Stretching zero-point energy of dichloro(methyl)germane

Consider the 7 bonds of dichloro(methyl)germane (SMILES [CH3][GeH]([Cl])[Cl]), leaving out all other motion: 1 and 2 are Ge–Cl (2.177 Å, a = 1.46 Å⁻¹); 3 is C–Ge (1.948 Å, a = 1.5 Å⁻¹); 4 is Ge–H (1.537 Å, a = 1.47 Å⁻¹); 5 is C–H (1.099 Å, a = 1.92 Å⁻¹); 6 and 7 are C–H (1.100 Å, a = 1.92 Å⁻¹). With Δrᵢ a bond's extension and aᵢ its Morse parameter, let xᵢ = aᵢΔrᵢ ∈ ℝ, pᵢ = −i∂/∂xᵢ and yᵢ = 1 − exp(−xᵢ). Wilson's kinetic matrix and B3LYP/def2-SVP force constants, rounded and without couplings under 0.4%, give symmetric matrices g and f. In cm⁻¹, H = p·gp + y·fy, with

p·gp = 1.51(p₁² + p₂²) + 3.67p₃² + 36.6p₄² + 66.8(p₅² + p₆² + p₇²) − 0.3p₁p₂ − 0.32(p₁p₃ + p₂p₃) − 0.29(p₁p₄ + p₂p₄) − 0.44p₃p₄ − 2.7(p₃p₅ + p₃p₆ + p₃p₇) − 3.4(p₅p₆ + p₅p₇) − 3.5p₆p₇,
y·fy = 29300(y₁² + y₂²) + 30300y₃² + 31700y₄² + 37000y₅² + 36700(y₆² + y₇²) + 2800y₁y₂ + 1200(y₁y₃ + y₂y₃) + 450(y₁y₄ + y₂y₄) + 330(y₃y₆ + y₃y₇).

Bound its lowest eigenvalue E. All claims are about this model, not about experiment.

Bounds, including any figure marked "at least", are rounded outwards (lower ones down, upper ones up); within lower bounds, ε and d·η/2 are rounded up, and the bonds' energies down. The percentages below come from the printed numbers.

Uncoupled, each bond would be a Morse oscillator with energy √(gᵢᵢfᵢᵢ) − gᵢᵢ/4, in all 2·209.963 + 332.551 + 1067.985 + 1555.432 + 2·1549.046 = 6473.986. Since |2gᵢⱼpᵢpⱼ| ≤ ε(gᵢᵢpᵢ² + gⱼⱼpⱼ²) for ε = |gᵢⱼ|/√(gᵢᵢgⱼⱼ), and likewise for f, paying for the cross terms leaves the shares (0.812, 0.812, 0.584, 0.941, 0.861, 0.86, 0.86) of the gᵢᵢ and (0.923, 0.923, 0.948, 0.984, 1, 0.995, 0.995) of the fᵢᵢ. So E ≥ 2·181.78 + 247.58 + 1027.87 + 1444.4 + 2·1434.01 = 5951.43, and with one quantum in bond 1 the next level is at least 6313.18.

Completing a square with any vector field F(x) gives p·gp ≥ div F − F·g⁻¹F. Take F = N(y − η) for a matrix N with diagonal d, so that div F = Σdᵢ(1 − yᵢ), and put η = f⁻¹d/2. What remains is a quadratic form, and

E ≥ tr N − d·η/2 whenever f − Nᵀg⁻¹N ⪰ 0.

For N = diag(191.4, 191.4, 223.3, 1063, 1491.8, 1486.4, 1486.4) that matrix has the pivots 4640, 4340, 15800, 657, 2990, 2240, 2.46, and E ≥ 6133.7 − 54.94. The choice N = √(gf) makes the matrix vanish. Its trace is half the sum of the harmonic frequencies 405.9, 430.4, 659.1, 2154.2, 3054.9, 3172.2, 3179.7, which before their rounding is at least 6528.232. It has d = (209.38, 209.38, 330.16, 1077.10, 1571.68, 1565.27, 1565.27) and η = (0.00319, 0.00319, 0.00509, 0.0169, 0.0212, 0.0213, 0.0213), whose unrounded values give d·η/2 ≤ 60.667.

From above, take the product of exp(−bᵢ(1 − mᵢ)xᵢ + bᵢyᵢ), with b = (139.3, 139.3, 90.86, 29.43, 23.53, 23.44, 23.44) and means ⟨y⟩ = m = (0.0032, 0.0032, 0.00514, 0.0169, 0.0212, 0.0213, 0.0213). Its energy is 3206.69 (kinetic) + 3206.92 (variances) + 60.57 (m·fm). Ritz's method multiplies it by polynomials in y. Each distance below is to the best opposite bound, 6467.565 or 6467.584, relative to the anharmonic correction 60.667.

method | bound | distance | time
N diagonal | ≥ 6078.76 | 641% | 20 ms
N on bonds that meet (31 entries) | ≥ 6466.82 | 1.3% | 50 ms
N full (49 entries) | ≥ 6467.565 | 0.031% | 20 ms
degree 0 (1 function) | ≤ 6474.2 | 11% | 40 ms
degree 2 (36 functions) | ≤ 6467.71 | 0.24% | 40 ms
degree 4 (330 functions) | ≤ 6467.585 | 0.033% | 60 ms
degree 6 (1716 functions) | ≤ 6467.584 | 0.031% | 100 ms

Temple's inequality cannot start, since 6313.18 is 154 below the trial energy. So 6467.565 ≤ E ≤ 6467.584 for dichloro(methyl)germane, and the uncoupled value is too high by at least 6.4.

Forcing some entries of N to zero, and maximizing its trace again, shows what the 5 kinds of pair with the largest |NᵢⱼNⱼᵢ| are worth; the loss is the fall in the lower bound. Couplings are relative to the geometric mean of the diagonal, and the correlation of the y's is the Ritz state's.

pairs | bonds | in g | in f | correlation | loss
(3,5) | C–Ge, C–H | −0.086 | 0 | −0.034 | 62
(6,7) | C–H, C–H | −0.026 | 0 | −0.013 | 41
(3,6) (3,7) | C–Ge, C–H | −0.086 | 0.005 | −0.036 | 84
(5,6) (5,7) | C–H, C–H | −0.025 | 0 | −0.013 | 56
(1,3) (2,3) | Ge–Cl, C–Ge | −0.068 | 0.020 | −0.043 | 19

For other masses, recalculate the full N, and the Ritz value at degree 6 with b and m adapted to the new g. A deuteron on bond 4 makes g₄₄ = 18.54 and 6161.436 ≤ E ≤ 6161.455. A deuteron on bond 5 makes g₅₅ = 35.99 and 6055.947 ≤ E ≤ 6055.970. A deuteron on bond 6 makes g₆₆ = 35.99 and 6057.595 ≤ E ≤ 6057.617. In this model deuterium therefore prefers bond 5 (C–H), by at least 1.6 cm⁻¹.

Gaps and ratios use the printed bounds unless stated. Intermediate decimals and uncertified values are each rounded from full precision. The final lower bound is that of the full N, kept to eight decimals.